Moment hierarchy for the spin-1/2 XXZ model in a field on the bond-decorated lonsdaleite lattice, J = (1, 1), Δ = 1.5, h = 1.2

Spins 1/2 with Pauli matrices X, Y, Z sit on the infinite lonsdaleite lattice with an extra site on every bond. Its 3D cell has twelve sites (A1 to A4, B1 to B6, C1, C2), and B3(0,1,0) is B3 shifted by (0,1,0) cells. Each cell's 16 bonds form two symmetry classes:
class 1, J₁ = 1: A1–B1, A1–B2, A1–B3(0,1,0), A2–B1, A2–B2(1,0,0), A2–B3, A3–B4, A3–B5(−1,0,0), A3–B6, A4–B4, A4–B5, A4–B6(0,−1,0) (making sheets)
class 2, J₂ = 1: A1–C1, A2–C2, A3–C1, A4–C2(0,0,1) (making three-site paths)
H = Σ J (XᵢXⱼ + YᵢYⱼ + Δ ZᵢZⱼ) − h Σ Zᵢ counts each bond once, with Δ = 1.5 and h = 1.2. Bound the ground-state energy per site, e.

Bounds and proved ranges are rounded outwards (lower ends down, upper ends up), and the levels in the term-by-term sum down. Gaps and percentages come from the printed numbers.

Let t₁, t₂ be the means of ⟨XX + YY⟩ over each class, z₁, z₂ those of ⟨ZZ⟩ over each class and m(A), m(B), m(C) those of ⟨Z⟩ over each letter's sites. Then e = t₁ + (1/3)t₂ + 1.5 z₁ + 0.5 z₂ − 0.4 m(A) − 0.6 m(B) − 0.2 m(C). Averaged over spin rotations about z, a bond has ⟨XX⟩ = ⟨YY⟩ = t/2. Let each bond take the field 0.3 |J| from an A site, 0.6 |J| from a B site and 0.6 |J| from a C site. One bond splits into blocks with ZZ = −1 and 1, with levels −1.5 ± √4.09, 0.6, 2.4. Term by term, e ≥ −(4/3) × 3.5224 > −4.6966.

Any state bounds e from above. These repeat a unit along the given cell vectors, perhaps with commuting or disjoint gates on top, so that interval arithmetic can evaluate them on the infinite lattice.
optimized unit | repeated by | e ≤
twelve unentangled spins | (1,0,0) (0,1,0) (0,0,1) | −2.4 + 10⁻⁶
twelve spins with 16 commuting gates exp(−iθSᶻSᶻ), one a bond, in local axes | (1,0,0) (0,1,0) (0,0,1) | −2.7850
one 12-site cluster | (1,0,0) (0,1,0) (0,0,1) | −2.6887
one 12-site cluster joined by three 4-site gates | (1,0,0) (0,1,0) (0,0,1) | −2.8080

The matrix ⟨P†Q⟩ over any list of operators is positive semidefinite in every state. A ground state averaged over symmetries keeps its energy, so entries can be equated under translations and 24 point operations, and many vanish or coincide by spin symmetries and time reversal. Optimizing over the remaining entries, or moments, is a semidefinite program, whose dual certificate is verified in interval arithmetic. Lists are centred on A1, B1 and C1, with 1 included, and reach is the sum of an operator's sites' distances from the centre, in bonds. For example, with A1, B1, C1, B2 as sites 0 to 3, the matrix's real part includes
P \ Q | X₀ | X₁ | X₂ | iZ₀Y₂ | iZ₀Y₃
X₀ | 1 | (1/2)t₁ | (1/2)t₂ | (1/2)t₂ | (1/2)t₁
X₁ | (1/2)t₁ | 1 | ⟨X₁X₂⟩ | 0 | 0
X₂ | (1/2)t₂ | ⟨X₁X₂⟩ | 1 | −z₂ | 0
iZ₀Y₂ | (1/2)t₂ | 0 | −z₂ | 1 | ⟨X₁X₂⟩
iZ₀Y₃ | (1/2)t₁ | 0 | 0 | ⟨X₁X₂⟩ | 1

rung | operators added (how many at each centre) | moments | e ≥ | relative gap to −2.8080 | seconds
1 | X, Y, Z to reach 1 (15+9+9); H's own bond strings to reach 1 (12+6+6) | 24 | −2.9622 | 5.5% | <0.1
2 | X, Y, Z to reach 3 (63+45+45); H's own bond strings to reach 5 (60+42+42) | 367 | −2.9565 | 5.3% | 0.3
3 | other Pauli strings on bonds to reach 3 (48+48+48) | 491 | −2.8254 | 0.62% | 0.5
4 | products of spins two steps apart to reach 2 (90+63+63) | 901 | −2.8169 | 0.32% | 1
5 | three-spin products to reach 2 (162+27+27) | 1222 | −2.8148 | 0.24% | 3
6 | other Pauli strings on bonds to reach 5 (120+84+84); three-spin products to reach 5 (270+351+351) | 3709 | −2.8127 | 0.17% | 30
Three-spin products live on connected triples.

Starting from rung 5's −2.8148, each group of operators is either dropped or extended by one shell, and the extensions' gains were used to choose rung 6:
operators | e ≥ if dropped | next reach (how many) | moments | e ≥ if extended
X, Y, Z | −2.8220 | 4 (99+99+99) | 1767 | −2.8144
H's own bond strings | −2.8156 | 7 (96+96+96) | 1899 | −2.8147
other Pauli strings on bonds | −2.8196 | 5 (120+84+84) | 1738 | −2.8133
products of spins two steps apart | −2.8169 | 4 (198+171+171) | 2278 | −2.8142
three-spin products | −2.8169 | 3 (270+189+189) | 1612 | −2.8135
Dropping X, Y, Z costs most, 0.0072 or 106% of that rung's gap. Of the extensions that were run, that of other Pauli strings on bonds gains most, 0.0015 or 22% of that rung's gap.

Rung 6 raises the −4.6966 found by hand to −2.8127, with a separate certificate that isn't printed. So −2.8127 ≤ e ≤ −2.8080, which is 0.4080 to 0.4127 below the unentangled state's −2.4. Diagonalizing 12 sites with periods (1,0,0) (0,1,0) (0,0,1) gives an uncertified −2.8383, which the lower bound rules out for the infinite lattice. Minimizing and maximizing a mean under rung 5 and e ≤ −2.8080 bounds it too.
symmetry-averaged mean | rung 6, uncertified | best trial state | proved range
t₁ | −0.578 | −0.562 | −0.664 to −0.504
t₂ | −0.578 | −0.564 | −0.722 to −0.441
z₁ | −0.821 | −0.828 | not run
z₂ | −0.821 | −0.830 | not run
m(A) | −0.807 | −0.821 | not run
m(B) | 0.904 | 0.911 | not run
m(C) | 0.904 | 0.910 | 0.840 to 0.945
XX on A1–A2 (2 steps) | 0.052 | not run | 0.025 to 0.089
XX on A1–A3 (2 steps) | 0.052 | not run | 0.002 to 0.105
XX on A1–B3 (3 steps) | −0.022 | not run | −0.063 to 0.017
XX on A1–B4 (3 steps) | −0.022 | not run | not run
XX on A1–A4 (4 steps) | 0.019 | not run | not run

At other values of h, rung 5 and a state with commuting gates, its repeating unit and angles chosen afresh for each row, give these bounds, beside some of the rung's uncertified means:
h | e ≥ | e ≤ | relative gap | m(A) | m(B) | m(C) | XX on A1–A2
0.45 | −2.5653 | −2.5365 | 1.1% | −0.79 | 0.89 | 0.89 | 0.06
0.7 | −2.6483 | −2.6193 | 1.1% | −0.80 | 0.90 | 0.90 | 0.06
0.95 | −2.7315 | −2.7021 | 1.1% | −0.80 | 0.90 | 0.90 | 0.06
1.45 | −2.8981 | −2.8679 | 1.1% | −0.80 | 0.90 | 0.90 | 0.06
1.7 | −2.9814 | −2.9507 | 1.0% | −0.80 | 0.90 | 0.90 | 0.06
2.2 | −3.1483 | −3.1165 | 1.0% | −0.80 | 0.90 | 0.90 | 0.06